Bose–Hubbard model on the diamond lattice at fixed chemical potential: moment bootstrap

Each site of the infinite diamond lattice holds any number of bosons, n = b†b. A site has 4 neighbours.
H = −Σ_⟨ij⟩ (b_i†b_j + h.c.) + (3/2) Σ n_i(n_i − 1) − Σ n_i.
Bound e, the lowest energy per site over all particle numbers.

Bounds and proved ranges are rounded outwards (lower ends down, upper ends up). Gaps come from the rounded bounds.

For a first lower bound, dropping (b_i − b_j)†(b_i − b_j) ≥ 0 from every bond leaves (3/2)n(n − 1) − 5n on each site. For n = 0, 1, 2, … this convex function starts 0, −5, −7, −6, −2, so e ≥ −7.

Trial states give the upper bounds −4.995 from a mean-field product with ⟨n⟩ = 1.91 and |⟨b⟩| = 1.34; −5.022 from a product of clusters of 4 sites.

The bootstrap works with the moments of a large periodic lattice's ground state, which stays a ground state when averaged over the space group, complex conjugation and the global phase. Let 1 be a neighbour of site 0, and average over the choices. Then
e = −⟨n⟩ + (3/2)⟨b†²b²⟩ − 4⟨b₀†b₁⟩.
Minimizing this under constraints that the ground state obeys gives a lower bound. For any operators O, the matrix ⟨O†O′⟩ is positive (positivity), and ⟨[H, O]⟩ = 0 (stationarity). As no O can lower the energy, the matrix G(O, O′) = ½⟨O†[H, O′] + O′†[H, O]⟩ is positive too (stability). For example,
G(b, b) = ⟨n⟩ − 3⟨b†²b²⟩ + 4⟨b₀†b₁⟩
G(b†, b†) = −1 + 5⟨n⟩ + 3⟨b†²b²⟩ − 4⟨b₀†b₁⟩
G(n, n) = 4⟨b₀†b₁⟩
G(b², b²) = −⟨b†²b²⟩ − 6⟨b†³b³⟩ + 8⟨b₀†²b₀b₁⟩
G(b†b², b†b²) = −2⟨b†²b²⟩ − 8⟨b†³b³⟩ − 3⟨b†⁴b⁴⟩ + 8⟨b₀†²b₀b₁⟩ + 4⟨b₀†³b₀²b₁⟩
G(b†², b†²) = 2 + 40⟨n⟩ + 37⟨b†²b²⟩ + 6⟨b†³b³⟩ − 16⟨b₀†b₁⟩ − 8⟨b₀†²b₀b₁⟩
G(b, b†b²) = −2⟨b†²b²⟩ − 3⟨b†³b³⟩ + 4⟨b₀†²b₀b₁⟩

The first rung is positivity for the operators 1, b₀², b₀³, and b, b† and n on site 0 and its 4 neighbours. Later rungs add stationarity and stability, which grow with the moments in use, and these groups of operators with their adjoints (not counting any that the first rung has):
hops (8 operators): b_i†b_j, n_j on bonds at site 0
far (24 operators): b within two steps
two-step (36 operators): b_i†b_k for two-step paths that contain site 0
cubics (42 operators): b_i, n_i b_i, n_i b_j, b_i†b_j² on the hops' bonds
pairs (17 operators): b_i², b_i b_j there
quartics (25 operators): b_i†²b_i², b_i†²b_i b_j, n_i n_j there
integers: ⟨O†(n₀ − m)(n₀ − m − 1)O′⟩ is positive, for m = 0…3 and O of degree 2 or less
Each dual certificate is checked in interval arithmetic. Its residual is controlled by a priori bounds ⟨b†ᵏbᵏ⟩ ≤ 2.7, 4.5, 7.5, 15, … for k = 1, 2, …, which follow from G(bᵏ, bᵏ) ≥ 0.

Each row keeps the earlier constraints. Where there was a choice, the first column shows the gap that each candidate would leave, and the best was taken. Gaps to −5.022 are relative to the size of the best trial state's hopping energy, which is 7.18.
gap if added | added | moments | largest matrix | e ≥ | gap | seconds (other candidates excluded)
– | first rung | 7 | 6 | −7.042 | 28% | 0.02
– | stationarity and stability | 11 | 6 | −7.042 | 28% | 0.03
hops 6.0%, far 28%, two-step 13%, cubics 10%, pairs 28%, quartics 23%, integers 28% | hops | 32 | 14 | −5.452 | 6.0% | 0.04
far 6.0%, two-step 4.1%, cubics 4.3%, pairs 5.2%, quartics 4.2%, integers 6.0% | two-step | 74 | 50 | −5.319 | 4.1% | 0.1
far 3.8%, cubics 3.2%, pairs 3.4%, quartics 2.7%, integers 4.1% | quartics | 129 | 75 | −5.216 | 2.7% | 0.1
far 2.3%, cubics 2.5%, pairs 2.7%, integers 2.7% | far | 138 | 75 | −5.187 | 2.3% | 0.2
cubics 1.9%, pairs 2.3%, integers 2.3% | cubics | 245 | 75 | −5.158 | 1.9% | 0.5
pairs 1.9%, integers 1.9% | integers | 251 | 75 | −5.157 | 1.9% | 0.6
– | pairs | 251 | 75 | −5.157 | 1.9% | 0.8
The last rung has 28 stationarity equations. Its gap is 3.3% without stability, 2.5% without far, 2.5% without two-step, 2.4% without quartics, 2.3% without cubics, 2.1% without hops and still 1.9% without any one of stationarity, integers or pairs.

Some optimal moments of the first and last rungs follow. They are uncertified, and quantities at an optimum use their unrounded values. Extremizing a moment on the last rung, with the energy held below the best trial state's, proves a range for it. A dash marks a first-rung moment that isn't in e.
moment | first rung | last rung | proved range
⟨n⟩ | 2.17 | 1.94 | 1.83 to 2.00
⟨b†²b²⟩ | 2.53 | 2.73 | 2.42 to 2.91
⟨b₀†b₁⟩ | 2.17 | 1.83 | 1.70 to 1.88
⟨n₀n₁⟩ | – | 3.63 | 3.26 to 3.85
⟨b†³b³⟩ | – | 2.67 | 2.19 to 2.94
At the last optimum, G(b, b†b²)² ≤ G(b, b) G(b†b², b†b²) reads 1.51² ≤ 1.07 × 5.66. The bounds leave open whether the density is exactly 2. In all, −5.157 ≤ e ≤ −5.022. Fitted to the last rung's moments, the operator A ≈ b₀ + 0.29n₀b₀ − 0.38 Σ_j b_j + 0.025n₀ Σ_j b_j − 0.022 Σ_j n_j b_j has ⟨A†A⟩ = 0.0012 before rounding, against 1.9 for its first term alone, so its square is a nearly tight constraint.

With stationarity, stability, hops, two-step and quartics added, at other chemical potentials:
coefficient of Σ n | e ≥ | trial state's e | ⟨n⟩
1/2 | −2.70 | −2.53 | 1.09 to 1.54
−1/4 | −3.86 | −3.67 | 1.36 to 1.81
−7/4 | −6.78 | −6.55 | 1.90 to 2.34
−5/2 | −8.53 | −8.28 | 2.16 to 2.60